# Superexchange as a rigorous lower bound: the out-of-plane π electrons of acrylonitrile with its C3–N bond stretched to 1.65 Å

Acrylonitrile (C₃H₃N, SMILES C=CC#N, with its heavy atoms numbered from the left), with its C3–N bond stretched from 1.15 to 1.65 Å. Bond lengths in Å: C1–C2 1.33. We keep 4 electrons in 4 atom-centred combinations of RHF/6-31G* orbitals, and freeze the other 24. They are 1 = p(C1), 2 = p(C2), 3 = p(C3), 4 = p(N). Only the Coulomb integrals (pp|qq) are kept, and the mean field of the others is included in h.

H = Σ h_pq E_pq + ½ Σ (pq|rs) (E_pq E_rs − δ_qr E_ps), where E_pq = a†_p↑ a_q↑ + a†_p↓ a_q↓. It is defined by these rounded integrals, in units of 10 millihartree, with h_pq = h_qp and (pq|rs) = (qp|rs) = (rs|pq). Any others are zero.
h11 = −106, h22 = −124, h33 = −123, h44 = −113, h12 = −15, h13 = 1, h23 = −14, h24 = 2, h34 = −8
(11|11) = 61, (11|22) = 34, (11|33) = 21, (11|44) = 13, (22|22) = 63, (22|33) = 32, (22|44) = 17, (33|33) = 61, (33|44) = 30, (44|44) = 69

Proved bounds are rounded outwards, and the gaps between them come from the printed numbers. Means, estimates and other approximate numbers below are rounded one at a time, so a list of them can miss its exact total in the last digit, and one that shows as zero may just be small. The bounds and gains that are used to compare choices come from unrounded coefficients, so a proof with rounded ones can differ from them. Choices that are combined are tuned again together, so their gains do not simply add.

The aim is to bound the lowest energy E of 4 electrons from below, starting from the limit of weak hopping. Write n_p = E_pp, T_pq = E_pq + E_qp and S_p for the spin in orbital p, with numbers in place of subscripts, as in T12.

## Charges, spins and hops

H = D − 15 T12 + T13 − 14 T23 + 2 T24 − 8 T34,
where D depends only on the occupations. It is Σ h_pp n_p, plus (pp|pp) for each doubly occupied orbital, plus (pp|qq) n_p n_q for each p < q.

Writing the occupations of orbitals 1 to 4 in a row, D is lowest for 1111, where it is −319. If the hops t T_pq between two singly occupied orbitals lead to occupations that are higher by Δ and Δ′, second-order perturbation theory lowers their singlet by J ≈ 2t²/Δ + 2t²/Δ′. That is Anderson's superexchange, which is an estimate and not a bound.

| hop | t | rise in D | estimated J |
| --- | --- | --- | --- |
| T12 | −15 | 30 (to 2011), 26 (to 0211) | 32.31 |
| T13 | 1 | 42 (to 2101), 38 (to 0121) | 0.10 |
| T23 | −14 | 30 (to 1201), 30 (to 1021) | 26.13 |
| T24 | 2 | 58 (to 1210), 40 (to 1012) | 0.34 |
| T34 | −8 | 44 (to 1120), 26 (to 1102) | 7.83 |

## A trial state

H is small enough to diagonalize numerically, so we use the ground state to choose the total spin and up to six ways to pair the spins. Start from a spin state Φ with the occupations 1111, creating the electrons in the order of their orbitals. A bracket [pq] means that the spins of p and q are ↑↓ − ↓↑. Then mix in the hops, with amplitudes that are tuned between 0 and twice the estimate −t/Δ, and rounded:
Φ = 10[12][34] − 3[13][24]
X = 0.38 E12 + 0.45 E21 − 0.05 E13 + 0.36 E23 + 0.39 E32 − 0.1 E42 + 0.19 E34 + 0.28 E43
ψ = (1 + X + X²/2) Φ
Summing exactly over its determinants gives, for the main couplings and hops,
⟨S1·S2⟩ ≈ −0.46, ⟨S2·S3⟩ ≈ −0.19, ⟨S3·S4⟩ ≈ −0.54
⟨T12⟩ ≈ 1.48, ⟨T23⟩ ≈ 0.85, ⟨T34⟩ ≈ 1.05
The hops contribute −42.49 to its energy and the rest of H −306.88, both rounded up, so E ≤ −349.37.

## Completing the square on each hop

When orbitals p and q hold two electrons, T_pq connects only their singlet |s⟩ to |20⟩ and |02⟩, each with the amplitude √2. For any α, α′ > 0 take the vectors x = α|20⟩ + √2 t|s⟩ and y = α′|02⟩ + √2 t|s⟩. The nonnegative operator xx†/α + yy†/α′ is then that part of t T_pq, plus α|20⟩⟨20| + α′|02⟩⟨02| + J|s⟩⟨s|. When they hold one or three electrons, T_pq has the eigenvalues ±1, so t T_pq + |t| ≥ 0. Altogether,
t T_pq ≥ −F(n_p, n_q) − J |s⟩⟨s|, with J = 2t²/α + 2t²/α′,
where F(2, 0) = α, F(0, 2) = α′, F = |t| when n_p + n_q is odd, and F = 0 otherwise. On singly occupied orbitals |s⟩⟨s| = ¼ − S_p·S_q.

A larger α gives a smaller J, but it is taken from the energy of the ionic occupations, which mustn't sink below the rest. So α can be about Δ, less |t| for each other hop that the transfer leaves with an odd number of electrons, plus the spin energy that the transfer destroys. Occupations with two transfers limit the sum of two α, and at a fixed sum, Σ t²/α is least with each α in proportion to |t|. These values were tuned numerically, and each J is rounded up. To allow for rounding, the tuning for a proof keeps 1.5 millihartree to spare on all the occupations but those of Φ.

| hop | Σ of the sizes of the other hops at its ends | α | α′ | J |
| --- | --- | --- | --- | --- |
| T12 | 17 | 44 | 37 | 22.39 |
| T13 | 37 | 13 | 18 | 0.27 |
| T23 | 26 | 29 | 38 | 23.84 |
| T24 | 37 | 37 | 27 | 0.52 |
| T34 | 17 | 26 | 20 | 11.33 |

Now H is at least D − Σ F plus spin terms. These are −J/4 for each hop whose orbitals are both singly occupied, and the Heisenberg model
22.39 S1·S2 + 0.27 S1·S3 + 23.84 S2·S3 + 0.52 S2·S4 + 11.33 S3·S4

## Bounding the spins

Each S_p·S_q lies between −¾ and ¼, which gives about −43.76. But a spin can't satisfy all its couplings at once, so split the model into clusters and bound each whole. Three spins with the couplings a, b and c have their lowest doublet at −(a + b + c)/4 − ½ √(a² + b² + c² − ab − bc − ca), because adding (a + b + c)/4 leaves an operator whose square is constant on doublets. The formula for three spins also gives the lowest singlet of four spins, with a, b, c = J12 + J34, J13 + J24, J14 + J23 in terms of their couplings. Every level of four spins that isn't a singlet appears among the four states with one spin down.

- 22.39 S1·S2 + 0.27 S1·S3 + 23.84 S2·S3 + 0.52 S2·S4 + 11.33 S3·S4 has a, b, c = 33.72, 0.79, 23.84, so the lowest singlet is near −29.22, the lowest state with one spin down near −21.75 and the state with all spins up near 14.59. It is at least −29.23.

With −J/4 for each hop between lone spins, summed and rounded down, the spin terms in 1111 are at least −29.23 − 14.59 = −43.82.

## Checking the occupations

An empty or doubly occupied orbital has no spin, so it drops out of its clusters, and what is left of each is bounded in the same way, rounding down. What remains is a classical problem: to find the lowest total among the 19 ways to occupy the orbitals. The closest contenders are these.

| occupations | D − D(1111) | Σ F | spin terms, at least | total |
| --- | --- | --- | --- | --- |
| 1111 | 0 | 0 | −43.82 | −43.82 |
| 2011 | 30 | 61 | −11.34 | −42.34 |
| 0202 | 45 | 86 | 0 | −41 |
| 2002 | 63 | 104 | 0 | −41 |
| 2020 | 67 | 108 | 0 | −41 |
| 0220 | 77 | 118 | 0 | −41 |

The other 13 have totals of at least −39.34. Hence E ≥ −319 − 43.82 = −362.82.

The lower bound is at most 13.45 below the upper bound. Evaluating each nonnegative part in ψ shows where that slack lies.

| part | slack |
| --- | --- |
| the squares for T12 | 1.53 |
| the squares for T23 | 3.26 |
| the squares for T34 | 2.88 |
| the squares for the weaker hops | 2.30 |
| the bounds on the spin terms | 0.10 |
| occupations whose total isn't the lowest | 3.37 |
| rounding of the total and of the rows above | 0.01 |

## Letting α depend on the other orbitals

A transfer can cost much less once other electrons have moved, and a single α has to respect the cheapest case. The least rise in D for each of the main hops between lone spins, first from 1111 and then from any occupations with one electron at each of its ends, is: T12, 26 and 19; T13, 38 and 19; T23, 30 and 4; T24, 40 and 21; T34, 26 and 19.

The other orbitals' occupations commute with T_pq, so its squares may depend on them. When they differ from those in 1111, use other values β and β′ in place of α and α′. The singlet then costs 2t²/β + 2t²/β′, and any excess over J, rounded up, becomes F(1, 1).

With everything optimized again and nothing rounded, the bound would be about −361.92 without any β. From there, using β for one hop would gain (computed, not proved): T12, 2.61; T13, 0.00; T23, 5.06; T24, 0.01; T34, 2.66. Doing it for all of these would gain 5.07. A hop can help with others though not alone, so start from all of them, and leave out each in turn, smallest gain first, if nine tenths of that total remains. Do it for T23.

| hop | α | α′ | J | β, β′ and F(1, 1) |
| --- | --- | --- | --- | --- |
| T12 | 42 | 38 | 22.56 | none |
| T13 | 11 | 11 | 0.37 | none |
| T23 | 41 | 41 | 19.13 | 19, 19, 22.14 |
| T24 | 22 | 22 | 0.73 | none |
| T34 | 42 | 24 | 8.39 | none |

The clusters become
- 22.56 S1·S2 + 0.37 S1·S3 + 19.13 S2·S3 + 0.73 S2·S4 + 8.39 S3·S4 has a, b, c = 30.95, 1.1, 19.13, so the lowest singlet is near −25.81, the lowest state with one spin down near −19.52 and the state with all spins up near 12.80. It is at least −25.82.

With −J/4 for each hop between lone spins, summed and rounded down, the spin terms in 1111 are at least −25.82 − 12.8 = −38.62.

| occupations | D − D(1111) | Σ F | spin terms, at least | total |
| --- | --- | --- | --- | --- |
| 1111 | 0 | 0 | −38.62 | −38.62 |
| 1102 | 26 | 41 | −22.56 | −37.56 |
| 0211 | 26 | 55 | −8.4 | −37.4 |
| 2011 | 30 | 59 | −8.4 | −37.4 |
| 1201 and one more with the same numbers | 30 | 67 | 0 | −37 |
| 1120 | 44 | 59 | −22.56 | −37.56 |
| 0202 | 45 | 81 | 0 | −36 |
| 2002 | 63 | 99 | 0 | −36 |
| 2020 | 67 | 103 | 0 | −36 |
| 0220 | 77 | 113 | 0 | −36 |

The other 8 have totals of at least −26.28. Hence E ≥ −319 − 38.62 = −357.62.

The lower bound is at most 8.25 below the upper bound. Evaluating each nonnegative part in ψ shows where that slack lies.

| part | slack |
| --- | --- |
| the squares for T12 | 1.59 |
| the squares for T23 | 2.02 |
| the squares for T34 | 1.42 |
| the squares for the weaker hops | 1.93 |
| the bounds on the spin terms | 0.01 |
| occupations whose total isn't the lowest | 1.28 |

## Result

So −357.62 ≤ E ≤ −349.37 is proved for this Hamiltonian. The window is 8.25 wide (about 83 millihartree). Diagonalizing in floating point gives E ≈ −350.36, which isn't part of the proof.

# The same method for 5 electrons in 4 orbitals of NiOCl₂⁻ with its Ni–Cl4 bond stretched to 2.40 Å

NiOCl₂⁻, trigonal planar at the metal, with its Ni–Cl4 bond stretched from 2.14 to 2.40 Å. Bond lengths in Å: Ni–O 1.62. We keep 5 electrons in 4 atom-centred combinations of ROHF/def2-SVP orbitals of the doublet, and freeze the other 66. They are 1 = d(Ni), 2 = p(O), 3 = p(Cl4), 4 = d′(Ni). Only the Coulomb integrals (pp|qq) and the larger exchange integrals (pq|pq) are kept, and the mean field of the others is included in h.

H = Σ h_pq E_pq + ½ Σ (pq|rs) (E_pq E_rs − δ_qr E_ps), where E_pq = a†_p↑ a_q↑ + a†_p↓ a_q↓. It is defined by these rounded integrals, in units of 10 millihartree, with h_pq = h_qp and (pq|rs) = (qp|rs) = (rs|pq). Any others are zero.
h11 = −229, h22 = −143, h33 = −141, h44 = −229, h12 = 12, h13 = −2, h23 = −1, h24 = −1, h34 = −1
(11|11) = 95, (11|22) = 35, (11|33) = 25, (11|44) = 88, (22|22) = 76, (22|33) = 16, (22|44) = 33, (33|33) = 49, (33|44) = 25, (44|44) = 100
(14|14) = 4

The aim is to bound the lowest energy E of 5 electrons from below, starting from the limit of weak hopping.

## Charges, spins and hops

An exchange integral K = (pq|pq) contributes −2K S_p·S_q − ½ K n_p n_q, and also moves a pair between the occupations (n_p, n_q) = (2, 0) and (0, 2) with the amplitude K. Adding K to the energy of each of those two makes that pair hopping a square. Dropping these squares leaves
H ≥ D + 12 T12 − 2 T13 − T23 − T24 − T34 − 8 S1·S4,
where D depends only on the occupations. It is Σ h_pp n_p, plus (pp|pp) for each doubly occupied orbital, plus ((pp|qq) − ½ K) n_p n_q for each p < q, less K where they hold (2, 0) or (0, 2).

Writing the occupations of orbitals 1 to 4 in a row, D is lowest for 1121, where it is −548.

| hop | t | rise in D | estimated J |
| --- | --- | --- | --- |
| T12 | 12 | 45 (to 2021), 56 (to 0221) | 11.54 |
| T13 | −2 | 38 (to 2111) | none |
| T23 | −1 | 43 (to 1211) | none |
| T24 | −1 | 60 (to 1220), 50 (to 1022) | 0.07 |
| T34 | −1 | 41 (to 1112) | none |

## A trial state

H is small enough to diagonalize numerically, so we use the ground state to choose the total spin and up to six ways to pair the spins. Start from a spin state Φ with the occupations 1121, creating the electrons in the order of their orbitals. A bracket [pq] means that the spins of p and q are ↑↓ − ↓↑, and any other lone spin is up. Then mix in the hops, with amplitudes that are tuned between 0 and twice the estimate −t/Δ, and rounded:
Φ = 10[12] − 3[14]
X = −0.24 E12 − 0.2 E21 + 0.05 E13 + 0.03 E23 + 0.02 E24 + 0.02 E42 + 0.02 E43
ψ = (1 + X + X²/2) Φ
Summing exactly over its determinants gives, for the main couplings and hops,
⟨S1·S2⟩ ≈ −0.59, ⟨S1·S4⟩ ≈ 0.16
⟨T12⟩ ≈ −1.29
The hops contribute −15.9584 to its energy and the rest of H −542.6419, both rounded up, so E ≤ −558.60.

## Completing the square on each hop

These values were tuned numerically, and each J is rounded up.

| hop | Σ of the sizes of the other hops at its ends | α | α′ | J |
| --- | --- | --- | --- | --- |
| T12 | 4 | 55 | 52 | 10.78 |
| T13 | 14 | 2.8 | 2.8 | 5.72 |
| T23 | 16 | 16 | 0.27 | 7.54 |
| T24 | 14 | 29 | 49 | 0.11 |
| T34 | 4 | 5.7 | 16 | 0.48 |

A hop that has an odd number of electrons in 1121 itself would lose a whole |t| there. But its two values of F need only have a product of at least t², so move most of the cost to the other side:
T13: F(2, 1) = 30 and F(1, 2) = 0.14
T23: F(2, 1) = 3.1 and F(1, 2) = 0.33
T34: F(1, 2) = 3.3 and F(2, 1) = 0.31

Now H is at least D − Σ F plus spin terms. These are −J/4 for each hop whose orbitals are both singly occupied, and the Heisenberg model
10.78 S1·S2 + 5.72 S1·S3 − 8 S1·S4 + 7.54 S2·S3 + 0.11 S2·S4 + 0.48 S3·S4

## Bounding the spins

In 1121 only orbitals 1, 2 and 4 have spins, so concentrate on the couplings among those, and bound each of the others by itself. Each S_p·S_q lies between −¾ and ¼, which gives about −10.17. But a spin can't satisfy all its couplings at once, so split the model into clusters and bound each whole.

- 10.78 S1·S2 − 8 S1·S4 + 0.11 S2·S4 has a, b, c = 10.78, −8, 0.11, so the lowest doublet is near −8.88 and the state with all spins up near 0.72. It is at least −8.88.

With −J/4 for each hop between lone spins, summed and rounded down, the spin terms in 1121 are at least −8.88 − 2.73 = −11.61.

## Checking the occupations

What remains is a classical problem: to find the lowest total among the 16 ways to occupy the orbitals. The closest contenders are these.

| occupations | D − D(1121) | Σ F | spin terms, at least | total |
| --- | --- | --- | --- | --- |
| 1121 | 0 | 0.78 | −11.61 | −12.39 |
| 2120 | 7 | 19.03 | 0 | −12.03 |
| 2111 | 38 | 42 | −8.15 | −12.15 |
| 2021 | 45 | 56.58 | 0 | −11.58 |
| 0212 | 49 | 60.4 | 0 | −11.4 |
| 1022 | 50 | 61.41 | 0 | −11.41 |
| 2210 | 52 | 63.1 | 0 | −11.1 |

The other 9 have totals of at least −8.3. Hence E ≥ −548 − 12.39 = −560.39.

The lower bound is at most 1.79 below the upper bound.

| part | slack |
| --- | --- |
| the squares for T12 | 0.21 |
| the squares for the weaker hops | 0.75 |
| the squares for pair hopping | 0.00 |
| the bounds on the spin terms | 0.05 |
| occupations whose total isn't the lowest | 0.78 |

## Letting α depend on the other orbitals

The least rise in D for each of the main hops between lone spins, first from 1121 and then from any occupations with one electron at each of its ends, is: T12, 45 and 8; T24, 50 and 14.

The other orbitals' occupations commute with T_pq, so its squares may depend on them. When they differ from those in 1121, use other values β and β′ in place of α and α′.

With everything optimized again and nothing rounded, the bound would be about −560.22 without any β. From there, using β for one hop would gain (computed, not proved): T12, 1.34; T24, 0.01. Doing it for all of these would gain 1.39. A hop can help with others though not alone, so start from all of them, and leave out each in turn, smallest gain first, if nine tenths of that total remains. Do it for T12.

| hop | α | α′ | J | β, β′ and F(1, 1) |
| --- | --- | --- | --- | --- |
| T12 | 54 | 65 | 9.77 | 47, 27, 7.03 |
| T13 | 34 | 0.64 | 12.74 | none |
| T23 | 19 | 0.31 | 6.56 | none |
| T24 | 17 | 47 | 0.17 | none |
| T34 | 4.6 | 9.6 | 0.65 | none |

T13: F(2, 1) = 29 and F(1, 2) = 0.14
T23: F(2, 1) = 15 and F(1, 2) = 0.07
T34: F(1, 2) = 15 and F(2, 1) = 0.07

The clusters become
- 9.77 S1·S2 − 8 S1·S4 + 0.17 S2·S4 has a, b, c = 9.77, −8, 0.17, so the lowest doublet is near −8.19 and the state with all spins up near 0.49. It is at least −8.19.

With −J/4 for each hop between lone spins, summed and rounded down, the spin terms in 1121 are at least −8.19 − 2.49 = −10.68.

| occupations | D − D(1121) | Σ F | spin terms, at least | total |
| --- | --- | --- | --- | --- |
| 1121 | 0 | 0.28 | −10.68 | −10.96 |
| 2120 | 7 | 17.67 | 0 | −10.67 |
| 2111 | 38 | 41 | −7.39 | −10.39 |
| 1112 | 41 | 23.03 | −29.08 | −11.11 |
| 2021 | 45 | 55.38 | 0 | −10.38 |
| 0212 | 49 | 59 | 0 | −10 |
| 1022 | 50 | 59.45 | 0 | −9.45 |
| 2210 | 52 | 62 | 0 | −10 |
| 0221 | 56 | 66.71 | 0 | −10.71 |
| 2012 | 130 | 139 | 0 | −9 |

The other 6 have totals of at least −5.71. Hence E ≥ −548 − 11.11 = −559.11.

The lower bound is at most 0.51 below the upper bound.

| part | slack |
| --- | --- |
| the squares for T12 | 0.02 |
| the squares for the weaker hops | 0.23 |
| the squares for pair hopping | 0.00 |
| the bounds on the spin terms | 0.03 |
| occupations whose total isn't the lowest | 0.24 |
| rounding of the total and of the rows above | −0.01 |

## Result

So −559.11 ≤ E ≤ −558.60 is proved for this Hamiltonian. The window is 0.51 wide (about 5.1 millihartree). Diagonalizing in floating point gives E ≈ −558.64, which isn't part of the proof.